Raising a lower bound with batches of operators: one C≡C bond and two lone pairs of fluoroacetylene with its C1–C2 bond stretched to 1.40 Å

Fluoroacetylene (C₂HF, SMILES C#CF, with its heavy atoms numbered from the left), with its C1–C2 bond stretched from 1.19 to 1.40 Å. It lies along z. We keep 10 electrons in 8 localized RHF/cc-pVDZ orbitals, and freeze the other 12. Filled in the mean field: 1 = σ(C1–C2), 2 = px(F), 3 = py(F), 4 = πx(C1–C2), 5 = πy(C1–C2). Empty: 6 = πx*(C1–C2), 7 = πy*(C1–C2), 8 = σ*(C1–C2).

Let a_p and b_p remove an up and a down electron from orbital p, and E_pq = a_p†a_q + b_p†b_q. Then H = Σ h_pq E_pq + ½ Σ (pq|rs) (E_pq E_rs − δ_qr E_ps) is defined by these rounded integrals, with h_pq = h_qp and (pq|rs) = (qp|rs) = (rs|pq). Any others are set to zero. That can drop small repulsion integrals. With that and the rounding, this H is only a model of the active space. Energies are in millihartree.
h11 = −4596, h22 = −4767, h33 = −4767, h44 = −3653, h55 = −3653, h66 = −3606, h77 = −3606, h88 = −3516, h18 = 178, h24 = −121, h26 = −160, h35 = −121, h37 = −160, h46 = 351, h57 = 351
(11|11) = 694, (11|22) = 275, (11|33) = 275, (11|44) = 506, (11|55) = 506, (11|66) = 501, (11|77) = 501, (11|88) = 676, (22|22) = 880, (22|33) = 794, (22|44) = 265, (22|55) = 262, (22|66) = 322, (22|77) = 313, (22|88) = 276, (33|33) = 880, (33|44) = 262, (33|55) = 265, (33|66) = 313, (33|77) = 322, (33|88) = 276, (44|44) = 453, (44|55) = 417, (44|66) = 459, (44|77) = 426, (44|88) = 514, (55|55) = 453, (55|66) = 426, (55|77) = 459, (55|88) = 514, (66|66) = 492, (66|77) = 454, (66|88) = 529, (77|77) = 492, (77|88) = 529, (88|88) = 711
(14|14) = 74, (15|15) = 74, (16|16) = 32, (17|17) = 32, (18|18) = 146, (23|23) = 43, (24|24) = 5, (26|26) = 33, (27|27) = 3, (35|35) = 5, (36|36) = 3, (37|37) = 33, (45|45) = 18, (46|46) = 139, (47|47) = 13, (48|48) = 34, (56|56) = 13, (57|57) = 139, (58|58) = 34, (67|67) = 19, (68|68) = 48, (78|78) = 48
(11|18) = −12, (11|24) = −3, (11|26) = −34, (11|35) = −3, (11|37) = −34, (11|46) = −21, (11|57) = −21, (22|18) = −44, (22|24) = 13, (22|26) = 119, (22|35) = 13, (22|37) = 102, (22|46) = −81, (22|57) = −78, (33|18) = −44, (33|24) = 13, (33|26) = 102, (33|35) = 13, (33|37) = 119, (33|46) = −78, (33|57) = −81, (44|26) = −32, (44|37) = −27, (55|26) = −27, (55|37) = −32, (66|18) = −11, (66|26) = −27, (66|37) = −22, (66|46) = −16, (66|57) = −13, (77|18) = −11, (77|26) = −22, (77|37) = −27, (77|46) = −13, (77|57) = −16, (88|18) = 16, (88|24) = −5, (88|26) = −38, (88|35) = −5, (88|37) = −38, (88|46) = 4, (88|57) = 4
(12|14) = −3, (12|16) = −3, (12|48) = −4, (13|15) = −3, (13|17) = −3, (13|58) = −4, (14|16) = −11, (14|28) = −6, (14|68) = 55, (15|17) = −11, (15|38) = −6, (15|78) = 55, (16|48) = 31, (16|68) = −8, (17|58) = 31, (17|78) = −8, (18|24) = −17, (18|26) = −4, (18|35) = −17, (18|37) = −4, (18|46) = 109, (18|57) = 109, (23|27) = 8, (23|36) = 8, (23|67) = 4, (24|35) = 4, (24|46) = −24, (24|57) = −19, (26|37) = 27, (26|46) = −7, (26|57) = −8, (27|36) = 3, (27|45) = −3, (27|67) = −3, (28|68) = −5, (35|46) = −19, (35|57) = −24, (36|45) = −3, (36|67) = −3, (37|46) = −8, (37|57) = −7, (38|78) = −5, (45|67) = 16, (46|57) = 112, (47|56) = 13

E₀ is the lowest energy of this finite-basis H for 10 electrons with total spin 0. ⟨H⟩ is linear in the moments γ_pq = ⟨E_pq⟩ and Γ(pq|rs) = ⟨E_pq E_rs⟩ − δ_qr γ_ps, the spin-free one- and two-electron reduced density matrices (RDMs). As H is real, we can take the state to be real, with γ_pq = γ_qp and Γ(pq|rs) = Γ(rs|pq) = Γ(qp|sr). Minimizing ⟨H⟩ over all values of the moments that meet a chosen set of necessary conditions is a semidefinite program, and gives a lower bound (the variational 2-RDM method, or bootstrap).

Our operators are the excitations E_pq, the triplet excitations M_pq = √6 b_p†a_q, the singlet pairs S_pq = b_q a_p + b_p a_q, the triplet pairs T_pq = √6 a_q a_p, the hole pairs S† and T†, and c_p = √2 a_p and c†. The square roots only clear fractions. Averaging a state over all directions of its spin leaves γ and Γ unchanged, so we always do so, for trial states too. Then γ and Γ determine the averages of our operators' products.

The N-representability conditions that we impose are:
- Sum rules, two for the number of electrons and one for the total spin: Σ γ_pp = 10, Σ_r Γ(pq|rr) = 9γ_pq and Σ_r Γ(pr|rq) = −3γ_pq.
- Box bounds: 0 ≤ γ_pp ≤ 2, 0 ≤ Γ(pp|qq) ≤ 4, and any other γ is within ±1 and Γ within ±2.
- ⟨A†A⟩ ≥ 0 for each single operator A above.
- The square O†O has ⟨O†O⟩ ≥ 0 for every real combination O of the operators in a chosen basis, so that their moment matrix ⟨A†B⟩ is positive semidefinite. It has a block for each type of operator, and the constant 1 counts as type E. Complete blocks give the P (S, T), Q (S†, T†) and G (E, M) conditions.

This H is small enough to diagonalize, so we do that first. To make a trial state, we take the main kets of the exact lowest state, and optimize and round their amplitudes. This trial state, which we don't normalize, gives an upper bound. In its kets, pq creates the singlet pair a_p†b_q† + a_q†b_p†, and pp creates a_p†b_p†.
ψ = 200|11 22 33 44 55⟩ − 33|11 22 33 44 77⟩ − 33|11 22 33 55 66⟩ − 11|22 33 44 55 88⟩ − 10|11 22 33 46 57⟩ + 10|11 22 33 66 77⟩ + 9|11 22 33 45 67⟩ + 6|14 22 33 55 68⟩ + 6|15 22 33 44 78⟩ − 4|11 22 33 44 88⟩ − 4|11 22 33 55 88⟩ − 4|18 22 33 44 57⟩ − 4|18 22 33 46 55⟩ − 3|11 22 33 44 57⟩ − 3|11 22 33 46 55⟩ − 3|11 22 35 44 77⟩ − 3|11 22 44 55 77⟩ − 3|11 24 33 55 66⟩ − 3|11 33 44 55 66⟩ + 3|18 22 33 44 55⟩ − 3|22 33 44 55 66⟩ − 3|22 33 44 55 77⟩ + 3|22 33 44 77 88⟩ + 3|22 33 55 66 88⟩ + 2|11 22 37 46 55⟩ + 2|11 26 33 44 57⟩ − 2|11 26 37 44 55⟩ + 2|18 22 33 46 77⟩ + 2|18 22 33 57 66⟩ − |14 22 33 68 77⟩ − |15 22 33 66 78⟩ + |22 33 46 57 88⟩
Its energy is U ≈ −24764.555, and its correlation energy, counted from its first ket, is 123. The orbitals hold 1.98, 2.00, 2.00, 1.91, 1.91, 0.09, 0.09 and 0.02 electrons. By the gap we mean U minus the lower bound, and by a gain or loss a rise or fall of the lower bound. We also solve with complete blocks beforehand, and use that bound and E₀ to judge our progress and decide when to stop.

We start with these operators in the basis:
Complete blocks: E, M
The bound is then −24787.20.

For a large molecule, one solve for each operator is too slow, so here we add batches of up to 8. A candidate is an operator or small group that would give its block a negative eigenvalue at the minimizer, and its square is that of the lowest eigenvector. In each round we shortlist up to 80 candidates, by cheap estimates that use ψ. Choices are made before rounding, and ties or very near ties are broken arbitrarily. Gains, losses and computed bounds follow from the rounded gaps, so a very small gain or loss shows as zero. Moments, matrix entries, weights and other diagnostics are each rounded from unrounded values, so they can disagree in the last digits, or show as zero when small. Numbers are computed in floating point unless they are called proved. Proved bounds are rounded outwards, and the windows between them come from the printed numbers, as do percentages. By the minimizer we mean the optimal moments, taken near their analytic centre if they aren't unique.

If a square averages to −v at the minimizer, forcing it up to zero should raise the bound by about kv²/2, where k is its stiffness. A new operator often gains more than that, since it allows other squares too. One extra solve gives the stiffness of every square: 1/k = gᵀ(∇²Φ)⁻¹g, where g is the gradient of that average with respect to the independent moments, and Φ = −μ Σ log det is the interior-point solver's barrier, summed over the blocks and scalar inequalities, at the central path's point with μ = gap/200.

Candidates can overlap, if they push the minimizer the same way. With C_ij = g_iᵀ(∇²Φ)⁻¹g_j, the overlap of two is C_ij/√(C_ii C_jj), and a batch's joint estimate is the maximum of w·v − wᵀCw/2 over weights w ≥ 0. We fill batches in several ways: by violation per operator, by estimate per operator, by whatever adds most to the joint estimate per operator, and by estimate within each of the two most promising blocks, if that gives a full batch that is new. To offset the factors √6, we divide the violations in blocks M, T and T† by 3 before comparing them. We then solve again for each batch and keep the best. The gains of single candidates and pairs are shown only for comparison, and the pairs are mostly those with the lowest and highest overlaps.

The dual solution is a certificate: it writes ⟨H⟩ as the bound plus nonnegative terms, such as weighted squares. A term's slack is its value in ψ, so the slacks add up to the gap and show where the bound, or ψ, falls short. In a tight certificate, an operator's square can therefore have a large weight only if the operator nearly annihilates ψ. A certificate's split into squares isn't unique, so squares that we quote in different places can come from different splits.

Round 1. The gap is 22.64.
Slack in each block or other part of the certificate, leaving out any that rounds to zero: single operators 1.4, E 14.1, M 7.1.
The candidates in any of the batches:
add | lowest eigenvector of the enlarged matrix | eigenvalue −v | eigenvector's square in ψ | k | kv²/2 | gain
S44, S55, S66, S77 | 0.7 S66 + 0.7 S77 + 0.2 S44 + 0.2 S55 | −0.13 | 0.080 | 61 | 0.52 | 0.79
S11†, S44†, S66†, S88† | 0.7 S44† + 0.7 S11† + 0.2 S66† + 0.1 S88† | −0.10 | 0.035 | 200 | 1.0 | 1.70
S33†, S77† | S33† + 0.04 S77† | −0.0061 | 0.0026 | 11000 | 0.20 | 0.49
S44†, S55†, S66†, S77† | 0.7 S44† + 0.7 S55† + 0.2 S66† + 0.2 S77† | −0.15 | 0.077 | 55 | 0.62 | 1.10
S46†, S57† | 0.7 S46† + 0.7 S57† | −0.030 | 0.050 | 860 | 0.39 | 0.33
T27†, T36† | 0.7 T27† + 0.7 T36† | −0.015 | 0.0003 | 2000 | 0.23 | 0.66
Some pairs of them:
one | other | overlap | gain from both
S44, S55, S66, S77 | S11†, S44†, S66†, S88† | −0.06 | 2.34
S44, S55, S66, S77 | S46†, S57† | 0.34 | 0.80
S33†, S77† | T27†, T36† | 0.00 | 1.13
S44†, S55†, S66†, S77† | S46†, S57† | 0.30 | 1.11
The batches:
filled by | candidates | sum of estimates | joint estimate | gain
most violated | S44†, S55†, S66†, S77†; S44, S55, S66, S77 | 1.14 | 0.85 | 1.37
highest estimates | S11†, S44†, S66†, S88†; S46†, S57†; T27†, T36† | 1.62 | 1.7 | 2.65
best joint estimate | S11†, S44†, S66†, S88†; S46†, S57†; S33†, S77† | 1.59 | 1.7 | 4.13
We keep S11†, S33†, S44†, S46†, S57†, S66†, S77† and S88†. To see why S11† and S88† go together, note that S11†|22 33 44 55 88⟩ = S88†|11 22 33 44 55⟩. These kets have amplitudes −11 and 200 in ψ, so they cancel in S11† + 0.055 S88†. Its square averages to 0.0020 in ψ, against 0.015 for S11† alone. The new certificate has S88† in the square of S11† + 0.53 S44† + 0.14 S66† + 0.11 S88† + …, with weight 38, and its cross terms with S88† supply 9.0 of the coefficient 34 of Γ(48|48) in ⟨H⟩.

Round 2. The gap is 18.51.
The off-diagonal moments that lower the minimizer's energy most, relative to ψ, are Γ(57|57) = −0.38 (−0.32 in ψ; coefficient 139 in ⟨H⟩, counting every term with this moment), Γ(18|18) = −0.17 (−0.11 in ψ; coefficient 146 in ⟨H⟩) and Γ(46|57) = −0.311 (−0.282 in ψ; coefficient 224 in ⟨H⟩).
The candidates in any of the batches:
add | eigenvector | −v | in ψ | k | kv²/2 | gain
S44, S55, S66, S77 | 0.7 S66 + 0.6 S77 + 0.2 S55 + 0.2 S44 | −0.073 | 0.045 | 62 | 0.17 | 0.23
S18† | 0.7 S46† + 0.6 S57† + 0.5 S18† + 0.08 S44† + … | −0.0060 | 0.037 | 2700 | 0.05 | 0.09
S22† | 0.8 S22† + 0.6 S44† + 0.2 S33† − 0.1 S57† + … | −0.047 | 0.027 | 160 | 0.18 | 0.88
S35† | 0.7 S35† − 0.5 S44† − 0.5 S11† − 0.1 S66† + … | −0.013 | 0.019 | 420 | 0.04 | 0.12
S55† | 0.7 S55† + 0.5 S11† + 0.4 S44† + 0.2 S77† + … | −0.13 | 0.058 | 130 | 1.1 | 1.88
T18†, T26†, T46† | 0.6 T46† + 0.6 T18† + 0.4 T26† | −0.014 | 0.0078 | 2500 | 0.25 | 0.61
T18†, T46†, T57† | 0.6 T46† + 0.6 T18† + 0.5 T57† | −0.018 | 0.0087 | 1000 | 0.16 | 0.66
T27†, T36† | 0.8 T27† + 0.6 T36† | −0.014 | 0.0003 | 2200 | 0.22 | 0.52
Some pairs of them:
one | other | overlap | gain from both
S18† | T18†, T46†, T57† | 0.38 | 0.66
S35† | S55† | 0.25 | 1.90
S35† | T18†, T26†, T46† | 0.04 | 0.70
S55† | T18†, T46†, T57† | −0.39 | 3.14
The batches:
filled by | candidates | sum of estimates | joint estimate | gain
most violated | S55†; S22†; S44, S55, S66, S77; S35†; S18† | 1.54 | 1.4 | 3.14
highest estimates | S55†; S22†; T27†, T36†; T18†, T26†, T46†; S18† | 1.80 | 1.6 | 3.35
best joint estimate | S55†; T18†, T46†, T57†; S44, S55, S66, S77 | 1.43 | 2.3 | 4.00
We keep S44, S55, S66, S77, S55†, T18†, T46† and T57†. Note that S66|11 22 33 55 66⟩ = S44|11 22 33 44 55⟩. These kets have amplitudes −33 and 200 in ψ, so they cancel in S66 + 0.17 S44. Its square averages to 0.0062 in ψ, against 0.11 for S66 alone. The new certificate has S44 in the square of S77 + 0.9 S66 + 0.2 S55 + 0.18 S44, with weight 7.0, and its cross terms with S44 supply 5.0 of the coefficient 13 of Γ(47|47) in ⟨H⟩.

Round 3. The gap is 14.51.
Slack by part: single operators 0.2, E 10.2, M 2.4, S 0.1, S† 0.9, T† 0.7.
Terms with most slack, taking at most one from each block: the square of E88 + 0.9 E11 + 0.85 E44 − 5.26 + … with weight 146 has 3.3; the square of S11† + 0.54 S44† + 0.53 S55† + 0.35 S33† + … with weight 32 has 0.9; the square of T18† + 0.65 T46† + 0.65 T57† with weight 52 has 0.7.
The candidates in any of the batches:
add | eigenvector | −v | in ψ | k | kv²/2 | gain
S11 | 0.7 S77 + 0.7 S66 + 0.1 S55 + 0.05 S11 + … | −0.0084 | 0.011 | 1300 | 0.05 | 0.11
S18 | 0.7 S77 + 0.6 S66 + 0.3 S18 + 0.1 S55 + … | −0.0021 | 0.010 | 1600 | <0.01 | 0.03
S22 | 0.7 S77 + 0.7 S66 + 0.1 S55 + 0.05 S22 + … | −0.010 | 0.016 | 1000 | 0.05 | 0.11
S24 | 0.7 S77 + 0.7 S66 + 0.1 S44 − 0.03 S24 + … | −0.0022 | 0.0093 | 1400 | <0.01 | 0.02
S33 | 0.7 S77 + 0.6 S66 + 0.1 S55 + 0.018 S33 + … | −0.0013 | 0.010 | 1500 | <0.01 | 0.02
S35 | 0.8 S77 + 0.6 S66 + 0.1 S55 − 0.03 S35 + … | −0.0015 | 0.0088 | 1400 | <0.01 | 0.02
S57 | 0.7 S77 + 0.6 S66 + 0.1 S55 − 0.1 S57 + … | −0.00058 | 0.010 | 1400 | <0.01 | 0.01
S88 | 0.7 S88 + 0.5 S77 + 0.5 S66 + 0.1 S55 + … | −0.062 | 0.024 | 390 | 0.75 | 0.89
S22† | 0.8 S22† + 0.4 S44† + 0.4 S55† + 0.2 S33† + … | −0.040 | 0.017 | 140 | 0.11 | 0.78
S23†, S45†, S67† | 0.8 S45† + 0.6 S23† + 0.2 S67† | −0.026 | 0.0039 | 390 | 0.13 | 0.48
S23†, S67† | S23† + 0.05 S67† | −0.0039 | 0.0025 | 17000 | 0.13 | 0.41
T23†, T67† | T23† + 0.023 T67† | −0.0028 | 0.00094 | 39000 | 0.15 | 0.35
T24† | 0.7 T18† + 0.5 T57† + 0.5 T46† + 0.03 T24† | −0.0000028 | 0.0070 | 36000 | <0.01 | 0.00
T26† | 0.7 T26† + 0.5 T46† + 0.4 T18† + 0.2 T57† | −0.011 | 0.0042 | 1700 | 0.10 | 0.25
T27†, T36† | 0.7 T27† + 0.7 T36† | −0.014 | 0.0003 | 2600 | 0.25 | 0.47
T35† | T35† + 0.1 T46† + 0.09 T18† + 0.05 T57† | −0.00011 | 0.00028 | 2000 | <0.01 | 0.00
T37† | 0.7 T37† + 0.5 T57† + 0.4 T18† + 0.3 T46† | −0.0090 | 0.0040 | 1700 | 0.07 | 0.22
Some pairs of them:
one | other | overlap | gain from both
S33 | S35 | 0.95 | 0.03
S33 | S57 | 0.94 | 0.02
S23†, S45†, S67† | T35† | 0.01 | 0.48
S23†, S67† | T23†, T67† | −0.42 | 0.93
The batches:
filled by | candidates | sum of estimates | joint estimate | gain
most violated | S88; S22†; S22; S23†, S45†, S67†; S11; T26† | 1.19 | 1.2 | 3.65
highest estimates | S88; T27†, T36†; S22†; T26†; T23†, T67†; T37† | 1.43 | 1.4 | 2.84
best joint estimate | S88; T27†, T36†; T23†, T67†; S23†, S67†; S22† | 1.39 | 1.6 | 3.30
block S only | S88; S22; S11; S18; S24; S35; S33; S57 | 0.85 | 0.78 | 2.27
block T† only | T27†, T36†; T26†; T23†, T67†; T37†; T35†; T24† | 0.57 | 0.54 | 1.33
We keep S11, S22, S88, S22†, S23†, S45†, S67† and T26†. The new certificate has S22 in the square of S88 + 0.68 S66 + 0.62 S77 + 0.013 S22 + …, with weight 17, and its cross terms with S22 supply 0.54 of the coefficient 3 of Γ(27|27) in ⟨H⟩.

Round 4. The gap is 10.86.
Off the diagonal, the energy is lowered most by Γ(46|57) = −0.32 (−0.28 in ψ; coefficient 224 in ⟨H⟩), Γ(26|37) = −0.09 (−0.04 in ψ; coefficient 54 in ⟨H⟩), Γ(18|18) = −0.129 (−0.111 in ψ; coefficient 146 in ⟨H⟩) and Γ(57|57) = −0.333 (−0.318 in ψ; coefficient 139 in ⟨H⟩).
The candidates in any of the batches:
add | eigenvector | −v | in ψ | k | kv²/2 | gain
S24 | 0.8 S66 + 0.6 S77 + 0.1 S44 − 0.04 S24 + … | −0.0030 | 0.0080 | 650 | <0.01 | 0.03
S14†, S68† | S14† + 0.1 S68† | −0.0088 | 0.00091 | 2600 | 0.10 | 0.08
S24† | 0.7 S24† − 0.5 S22† + 0.3 S11† + 0.3 S44† + … | −0.0018 | 0.00085 | 1500 | <0.01 | 0.01
S26† | 0.7 S33† + 0.5 S26† + 0.3 S22† − 0.2 S11† + … | −0.0027 | 0.00083 | 2900 | 0.01 | 0.06
S26†, S37† | 0.5 S37† + 0.5 S22† + 0.5 S26† + 0.5 S33† + … | −0.0053 | 0.00077 | 2200 | 0.03 | 0.12
S27† | 0.7 S27† + 0.7 S23† + 0.03 S45† + … | −0.0018 | 0.00068 | 6000 | 0.01 | 0.05
S35† | 0.7 S35† − 0.5 S55† + 0.4 S44† − 0.2 S11† + … | −0.0028 | 0.0019 | 570 | <0.01 | 0.01
S36† | 0.8 S23† + 0.6 S36† + 0.03 S45† + … | −0.0013 | 0.00055 | 8100 | 0.01 | 0.05
S37† | 0.7 S22† + 0.6 S37† + 0.2 S33† − 0.2 S55† + … | −0.0031 | 0.00070 | 2800 | 0.01 | 0.06
S47† | S23† − 0.08 S47† + 0.05 S45† + 0.03 S67† | −0.00042 | 0.00054 | 31000 | <0.01 | 0.02
S56† | S23† − 0.08 S56† + 0.05 S45† + 0.03 S67† | −0.00044 | 0.00055 | 34000 | <0.01 | 0.02
T23†, T67† | T23† + 0.03 T67† | −0.0039 | 0.0016 | 37000 | 0.28 | 0.55
T27†, T36† | 0.7 T27† + 0.7 T36† | −0.010 | 0.0003 | 3300 | 0.17 | 0.29
T37† | 0.8 T37† + 0.4 T18† + 0.4 T57† + 0.2 T46† + … | −0.0076 | 0.0033 | 2200 | 0.06 | 0.22
Some pairs of them:
one | other | overlap | gain from both
S24 | S24† | −0.09 | 0.04
S27† | S47† | 0.41 | 0.05
S36† | S56† | 0.49 | 0.05
T27†, T36† | T37† | 0.07 | 0.44
The batches:
filled by | candidates | sum of estimates | joint estimate | gain
most violated | S14†, S68†; S37†; S24; S35†; S26†; T37†; S24† | 0.18 | 0.20 | 0.49
highest estimates | T23†, T67†; T27†, T36†; T37†; S14†, S68†; S37† | 0.62 | 0.59 | 1.23
best joint estimate | T23†, T67†; T27†, T36†; S14†, S68†; T37†; S37† | 0.62 | 0.59 | 1.23
block S† only | S14†, S68†; S26†, S37†; S27†; S36†; S56†; S47† | 0.15 | 0.15 | 0.32
We keep S14†, S37†, S68†, T23†, T27†, T36†, T37† and T67†. Note that S14†|14 22 33 55 68⟩ = −2 S68†|11 22 33 44 55⟩ and S14†|18 22 33 46 55⟩ = S68†|11 22 33 44 55⟩. In ψ, |14 22 33 55 68⟩, |18 22 33 46 55⟩ and |11 22 33 44 55⟩ have amplitudes 6, −4 and 200, so they cancel in S14† + 0.08 S68†. Its square averages to 0.00045 in ψ, against 0.013 for S14† alone. The new certificate has S68† in the square of S14† + 0.1 S68†, with weight 17.

With 32 operators added, the bound is −24774.19 and the gap is 9.63. We stop here, because little is left to gain in this way.

To judge what completing one block would gain, we can add up kv²/2 over the negative eigenvectors that it would have at the last minimizer:
block | lowest eigenvalue | Σ kv²/2 | gain
S | −0.012 | 0.03 | 0.10
S† | −0.013 | 0.27 | 0.45
T | −0.00071 | <0.01 | 0.00
T† | −0.0041 | 0.03 | 0.16
Completing every block, which gives all of P, Q and G, would leave a gap of 8.88. Adding the T1 and T2 conditions as well, ⟨O†O + OO†⟩ ≥ 0 for every cubic O, would leave 3.23.

The sum-of-squares certificate for the conditions that we chose, rounded to rational numbers and verified in exact arithmetic, proves E₀ ≥ −24774.19. These are some of its main squares:
weight | operator | slack
446 | E18 + 0.28 E57 + 0.28 E46 − 0.41 + … | 1.1
218 | E37 − 0.43 E88 − 0.42 E11 + 2.93 + … | 0.3
137 | E46 + 0.49 E57 + 0.33 E55 − 1.54 + … | 1.4
124 | E88 + 0.92 E11 + 0.37 E55 − 3.27 + … | 0.4
97 | E57 + 0.23 E44 + 0.21 E66 − 1.13 + … | 0.7
62 | M18 + 0.43 M57 + 0.39 M46 + 0.15 M37 + … | 0.3
Since E18 puts an electron into the nearly full σ(C1–C2), it nearly annihilates ψ, and its square averages to only 0.027 there.

With the trial state, we have proved −24774.19 ≤ E₀ ≤ −24764.55, a window of 9.64, or 7.8% of ψ's correlation energy. Our earlier diagonalization gave E₀ ≈ −24766.60, so the lower bound is off by 7.59 and the upper by 2.05.